The best order of 6 unequal ions in a quartic well

6 classical particles move on the x axis: 3 of kind A (charge q = 2, trap energy 0.5x⁴), 2 of kind B (charge q = 3, trap energy 0.75x⁴) and 1 of kind C (charge q = 4, trap energy x⁴). A pair at distance r adds qq′/r. Find the order in the ground state, and enclose its energy E₀.

Bounds, including the cost of other orders, are rounded outwards (lower ones down, upper ones up), and the closest rival's energy down and its slack up. Percentages come from the printed bounds.

In a fixed order each pair energy is convex in x′ − x, so it lies above its tangent at trial positions, a constant force qq′/r². The particles then decouple. With G the net force on one from the others, minimizing qx⁴/4 − Gx gives E ≥ E_trial − Σ [qx⁴/4 − Gx + ¾(G⁴/q)^(1/3)] for that whole order. Take ACAABB at −1.989, −1.187, −0.362, 0.301, 1.041, 1.853. For each later particle, a row gives the distance, the pair energy and the force on that particle.
A₁ | 0.802, 9.97506, 12.438 | 1.627, 2.45851, 1.511 | 2.29, 1.74672, 0.763 | 3.03, 1.9802, 0.654 | 3.842, 1.56169, 0.406
C₂ | 0.825, 9.69697, 11.754 | 1.488, 5.37634, 3.613 | 2.228, 5.386, 2.417 | 3.04, 3.94737, 1.298
A₃ | 0.663, 6.03318, 9.1 | 1.403, 4.27655, 3.048 | 2.215, 2.7088, 1.223
A₄ | 0.74, 8.10811, 10.957 | 1.552, 3.86598, 2.491
B₅ | 0.812, 11.08374, 13.65
particle | G | qx³ | slack
A₁ | −15.772 | −15.737 | 2.5×10⁻⁵
C₂ | −6.644 | −6.69 | 6.2×10⁻⁵
A₃ | −0.106 | −0.095 | 7.7×10⁻⁵
A₄ | 0.028 | 0.055 | 0.00074
B₅ | 3.426 | 3.384 | 8.9×10⁻⁵
B₆ | 19.068 | 19.087 | 6.1×10⁻⁶
The rows' pair energies sum to 17.72218 + 24.40668 + 13.01853 + 11.97409 + 11.08374, and the trap adds 19.54636. The minimum for ACAABB is therefore in [97.7505, 97.7516].

trial for ACAABB | lower | upper | gap/E₀
equal spacing 0.8 from −2.1, matched to the equilibrium | 89.0 | 98.6 | 9.8%
equilibrium rounded to 0.1 | 92.6 | 98.0 | 5.5%
equilibrium rounded to 0.01 | 97.717 | 97.753 | 0.037%
equilibrium rounded to 0.001 | 97.7505 | 97.7516 | 0.0011%

The closest rival, ABBACA, taken at −1.992, −1.272, −0.435, 0.341, 1.178, 1.984, has the unbalanced forces −0.0243, 0.0304, −0.0328, 0.0245, −0.0265, 0.0217, so it can't go below its energy less its slack, 97.75675 − 0.00079 = 97.75596. Certifying all 30 orders (up to reflection) at their equilibria, in interval arithmetic, took 0.04 s. The table has the lowest 14 and the highest two.
rank | order | spacings | E, at least
1 | ACAABB | 0.80, 0.82, 0.66, 0.74, 0.81 | 97.751560
2 | ABBACA | 0.72, 0.84, 0.78, 0.84, 0.81 | 97.75673
3 | ABABCA | 0.72, 0.73, 0.77, 0.95, 0.81 | 97.8390
4 | ABAACB | 0.72, 0.72, 0.66, 0.84, 0.90 | 97.906
5 | ABAABC | 0.71, 0.72, 0.65, 0.75, 0.90 | 97.908
6 | ACABAB | 0.80, 0.83, 0.77, 0.73, 0.71 | 97.911
7 | ABBAAC | 0.72, 0.83, 0.76, 0.64, 0.79 | 97.963
8 | ABABAC | 0.71, 0.72, 0.76, 0.75, 0.80 | 97.987
9 | BBAAAC | 0.81, 0.73, 0.65, 0.63, 0.79 | 97.990
10 | ACBAAB | 0.80, 0.94, 0.76, 0.63, 0.71 | 98.026
11 | AABBCA | 0.62, 0.72, 0.88, 0.96, 0.81 | 98.060
12 | AABABC | 0.62, 0.71, 0.76, 0.76, 0.91 | 98.080
13 | AABACB | 0.62, 0.71, 0.77, 0.85, 0.91 | 98.089
14 | BAAACB | 0.70, 0.62, 0.65, 0.84, 0.90 | 98.106
29 | AABCAB | 0.62, 0.72, 0.98, 0.83, 0.72 | 98.500
30 | AAACBB | 0.62, 0.62, 0.84, 0.96, 0.82 | 98.509
The first equilibrium's energy is at most 97.751561. So 97.751560 ≤ E₀ ≤ 97.751561, and the ground state is ACAABB. Any inequivalent order costs at least 0.0051 more, about 0.0052% of E₀.